Rydberg blockade on a 22-site patch of the honeycomb lattice, at detuning Δ = 0.5

22 atoms sit on a triangular grid of spacing 1 (dots are empty):
 .   .   1   .   .   .
   .   2   .   .   .
 .   .   3   4   .   .
   5   6   .   7   8
 .   .   9  10   .  11
  12  13   .  14  15
16   .  17  18   .  19
  20  21   .   .   .
 .   .  22   .   .   .
A radius of 2.3 blockades 82 pairs. No such pair may be doubly excited. In units of half the Rabi frequency, H = −Σ σˣᵢ − Δk on the allowed configurations, where k counts excited atoms and Δ = 0.5. Bound the lowest energy E₀.

Bounds, including those on Hψ/ψ, ⟨k⟩ and the cliques' levels, are rounded outwards (lower ones down, upper ones up). Widths come from the printed bounds.

Keeping the blockade only inside the cliques {1,2,4}, {3,5,6,9}, {7,8,10,11,14,15}, {12,13,16,17,20,21}, {18,22}, {19} enlarges the space, which can only lower the energy. Each clique is then a superatom whose drive grows as √size, with lowest level −(0.5 + √(0.25 + 4×6))/2 > −2.713, −(0.5 + √(0.25 + 4×4))/2 > −2.266, −(0.5 + √(0.25 + 4×3))/2 = −2, −(0.5 + √(0.25 + 4×2))/2 > −1.687 and −(0.5 + √(0.25 + 4×1))/2 > −1.281, so E₀ ≥ −2×2.713 − 2.266 − 2 − 1.687 − 1.281 = −12.66.

Off-diagonal elements are ≤ 0, so E₀ ≥ min Hψ/ψ for any ψ > 0 (Barta). The N(k) configurations with k excitations leave at most F(k) atoms free to be excited. Take ψ = 0.59ᵏ. Then Hψ/ψ (last column) is lowest for an excited set that leaves the most free:
k | N | such a set | its free atoms | F | −k/0.59 − 0.5k − 0.59F ≥
0 | 1 | {} | {1…22} | 22 | −12.98
1 | 22 | {1} | {5…22} | 18 | −12.82
2 | 149 | {16,22} | {1…11,14,15,19} | 14 | −12.65
3 | 376 | {1,8,19} | {5,6,9,12,13,16,17,20,21,22} | 10 | −12.49
4 | 323 | {1,5,16,22} | {7,8,10,11,14,15,19} | 7 | −12.91
5 | 87 | {1,5,16,19,22} | {7,8,10} | 3 | −12.75
6 | 6 | {1,5,7,16,19,22} | {} | 0 | −13.17
So this ψ gives E₀ ≥ −13.17. From above, ψ = 0.5ᵏ weights the rows by N×0.25ᵏ ≈ 1, 5.50, 9.31, 5.88, 1.26, 0.0850, 0.00146. The unrounded weights give ⟨k⟩ ≥ 2.050, so E₀ ≤ −(0.5 + 2/0.5)⟨k⟩ ≤ −9.22.

Now let ψ be any function of k. Barta gives E₀ ≥ −12.71 if every ratio r(k) = ψ(k+1)/ψ(k) has F(k)r(k) ≤ 12.71 − 0.5k − k/r(k−1). Rounding each down:
  r(0) = 12.71/22 → 0.57772
  r(1) = (12.71 − 0.5 − 1/0.57772)/18 → 0.58216
  r(2) = (12.71 − 1 − 2/0.58216)/14 → 0.59103
  r(3) = (12.71 − 1.5 − 3/0.59103)/10 → 0.61341
  r(4) = (12.71 − 2 − 4/0.61341)/7 → 0.59843
  r(5) = (12.71 − 2.5 − 5/0.59843)/3 → 0.61826
and finally 12.71 − 3 − 6/0.61826 ≈ 0.0053 ≥ 0. This is a tridiagonal eigenproblem with squared off-diagonals (k+1)F(k) = 22, 36, 42, 40, 35, 18. Rayleigh's upper bound replaces F(k) by its mean (k+1)N(k+1)/N(k), giving 22, 2²×149/22 ≈ 27.1, 3²×376/149 ≈ 22.7, 4²×323/376 ≈ 13.7, 5²×87/323 ≈ 6.73, 6²×6/87 ≈ 2.48.

Barta's and Rayleigh's bounds, each optimized separately, with parameters counted after symmetry and widths relative to the 6.7997 that driving provably gains below −3:
  ψ(k), from the two tridiagonal eigenvalues (6 parameters): [−12.7098, −9.2879], 50%
  a factor per excited atom (22 parameters, 0.1 s): [−11.6129, −9.7369], 28%
  × a function of k (27 parameters, 0.2 s): [−10.8554, −9.7549], 16%
  × a factor per free atom (47 parameters, 0.6 s): [−10.0268, −9.7956], 3.4%
  eigenvector (all 964 configurations): [−9.7998, −9.7997]

Elsewhere ψ(k) gives [−4.56, −4.02] at Δ = −4, [−11.16, −8.30] at Δ = 0, [−18.51, −13.78] at Δ = 2 and [−120.90, −120.12] at Δ = 20. For large Δ the ends approach −6Δ − 18/Δ and −6Δ − 2.48/Δ.